Keeping one direction of a positive remainder for a well between two plateaus

(a) A particle on the line has H = −d²/dx² + V with V = 20 tanh⁴x + tanh²x + 4 tanh x (ħ²/2m = 1). E₀ is its lowest energy. Compare V with a solvable potential, then improve that bound by the Cauchy–Schwarz inequality.
(b) As in (a), with V = 20 tanh⁴x + tanh²x + 9 tanh x.

Bounds are rounded outwards (lower ones down, upper ones up). Percentages come from the rounded numbers as printed.

(a) Put t = tanh x ∈ (−1, 1), so that t′ = 1 − t² and V = 20t⁴ + t² + 4t, which tends to 17 on the left and 25 on the right.

With the Rosen–Morse potential V₀ = 12t² + 3t, H₀ has levels eₙ = 12 − (3 − n)² − (9/4)/(3 − n)² while 3 − n > √6/2, and a continuum from 9. It has φ = e^(−x/2) sech³x at energy e₀ = 11/4 and a gap Δ = 75/16 above it. The remainder P = V − V₀ + 41/20 is nonnegative,
  V − V₀ + 41/20 = 20t⁴ − 11t² + t + 41/20 = 20(t² − 3/10)² + (t + 1/2)² ≥ 0
and dropping it gives E₀ ≥ 11/4 − 41/20 = 7/10.

Keep instead P ≥ |Pφ⟩⟨Pφ|/⟨P⟩ and H₀ ≥ e₀ + Δ(1 − |φ⟩⟨φ|). Their sum exceeds e₀ by at least the lower eigenvalue δ of a 2 × 2 matrix on the span of φ and Pφ, with trace Δ + ⟨P²⟩/⟨P⟩ and determinant Δ⟨P⟩. Averaging over the normalized φ², (n + 6)⟨tⁿ⁺¹⟩ = n⟨tⁿ⁻¹⟩ − ⟨tⁿ⟩, so ⟨t⟩ = −1/6, ⟨t²⟩ = 1/6, ⟨t³⟩ = −1/16, ⟨t⁴⟩ = 1/16, ⟨t⁵⟩ = −1/32, ⟨t⁶⟩ = 1/32 and ⟨t⁸⟩ = 7/384. Then
  ⟨P⟩ = ⟨20t⁴ − 11t² + t + 41/20⟩ = 5/4 − 11/6 − 1/6 + 41/20 = 13/10
  ⟨P²⟩ = ⟨400t⁸ − 440t⁶ + 40t⁵ + 203t⁴ − 22t³ − 441t²/10 + 41t/10 + 1681/400⟩ = 175/24 − 55/4 − 5/4 + 203/16 + 11/8 − 147/20 − 41/60 + 1681/400 = 757/300
  trace = 75/16 + (757/300)/(13/10) = 20681/3120 and determinant = 195/32
so E₀ ≥ 7/10 + δ = 7/10 + 20681/6240 − √((20681/6240)² − 195/32) > 1.802. From above, φ itself gives E₀ ≤ 7/10 + 13/10 = 2.

So 1.802 ≤ E₀ ≤ 2.000, a gap of 6.8% of the zero-point energy (2.92). Numerically (uncertified) E₀ ≈ 1.9404. On the same scale the lower bounds 0.700 and 1.802 miss it by 42% and 4.7%, and the upper by 2.0%. The projection recovers 89% of what dropping P lost.

(b) Put t = tanh x ∈ (−1, 1), so that t′ = 1 − t² and V = 20t⁴ + t² + 9t, which tends to 12 on the left and 30 on the right.

With the Rosen–Morse potential V₀ = 20t² + 8t, H₀ has levels eₙ = 20 − (4 − n)² − 16/(4 − n)² while 4 − n > 2, and a continuum from 12. It has φ = e^(−x) sech⁴x at energy e₀ = 3 and a gap Δ = 56/9 above it. The remainder P = V − V₀ + 21/4 is nonnegative,
  V − V₀ + 21/4 = 20t⁴ − 19t² + t + 21/4 = 20(t² − 1/2)² + (t + 1/2)² ≥ 0
and dropping it gives E₀ ≥ 3 − 21/4 = −9/4.

Averaging over the normalized φ², (n + 8)⟨tⁿ⁺¹⟩ = n⟨tⁿ⁻¹⟩ − 2⟨tⁿ⟩, so ⟨t⟩ = −1/4, ⟨t²⟩ = 1/6, ⟨t³⟩ = −1/12, ⟨t⁴⟩ = 2/33, ⟨t⁵⟩ = −5/132, ⟨t⁶⟩ = 25/858 and ⟨t⁸⟩ = 7/429. Then
  ⟨P⟩ = ⟨20t⁴ − 19t² + t + 21/4⟩ = 40/33 − 19/6 − 1/4 + 21/4 = 67/22
  ⟨P²⟩ = ⟨400t⁸ − 760t⁶ + 40t⁵ + 571t⁴ − 38t³ − 397t²/2 + 21t/2 + 441/16⟩ = 2800/429 − 9500/429 − 50/33 + 1142/33 + 19/6 − 397/12 − 21/8 + 441/16 = 85759/6864
  trace = 56/9 + (85759/6864)/(67/22) = 647485/62712 and determinant = 1876/99
so E₀ ≥ −9/4 + δ = −9/4 + 647485/125424 − √((647485/125424)² − 1876/99) > 0.137. From above, φ itself gives E₀ ≤ −9/4 + 67/22 = 35/44 < 0.796.

Take ψ = φ = e^(−3x/2) sech⁴x, so that ψ′/φ = −4t − 3/2. Averaging over the normalized φ², (n + 8)⟨tⁿ⁺¹⟩ = n⟨tⁿ⁻¹⟩ − 3⟨tⁿ⟩, so ⟨t⟩ = −3/8, ⟨t²⟩ = 17/72 and ⟨t⁴⟩ = 5/48. Then
  kinetic = ⟨16t² + 12t + 9/4⟩ = 34/9 − 9/2 + 9/4 = 55/36
  potential = ⟨20t⁴ + t² + 9t⟩ = 25/12 + 17/72 − 27/8 = −19/18
and E₀ ≤ 55/36 − 19/18 = 17/36 < 0.473.

So 0.137 ≤ E₀ ≤ 0.473, a gap of 9.8% of the zero-point energy (3.44). Numerically (uncertified) E₀ ≈ 0.4071. On the same scale the lower bounds −2.250 and 0.137 miss it by 77% and 7.9%, and the upper bounds 0.796 and 0.473 by 11% and 1.9%. The projection recovers 90% of what dropping P lost.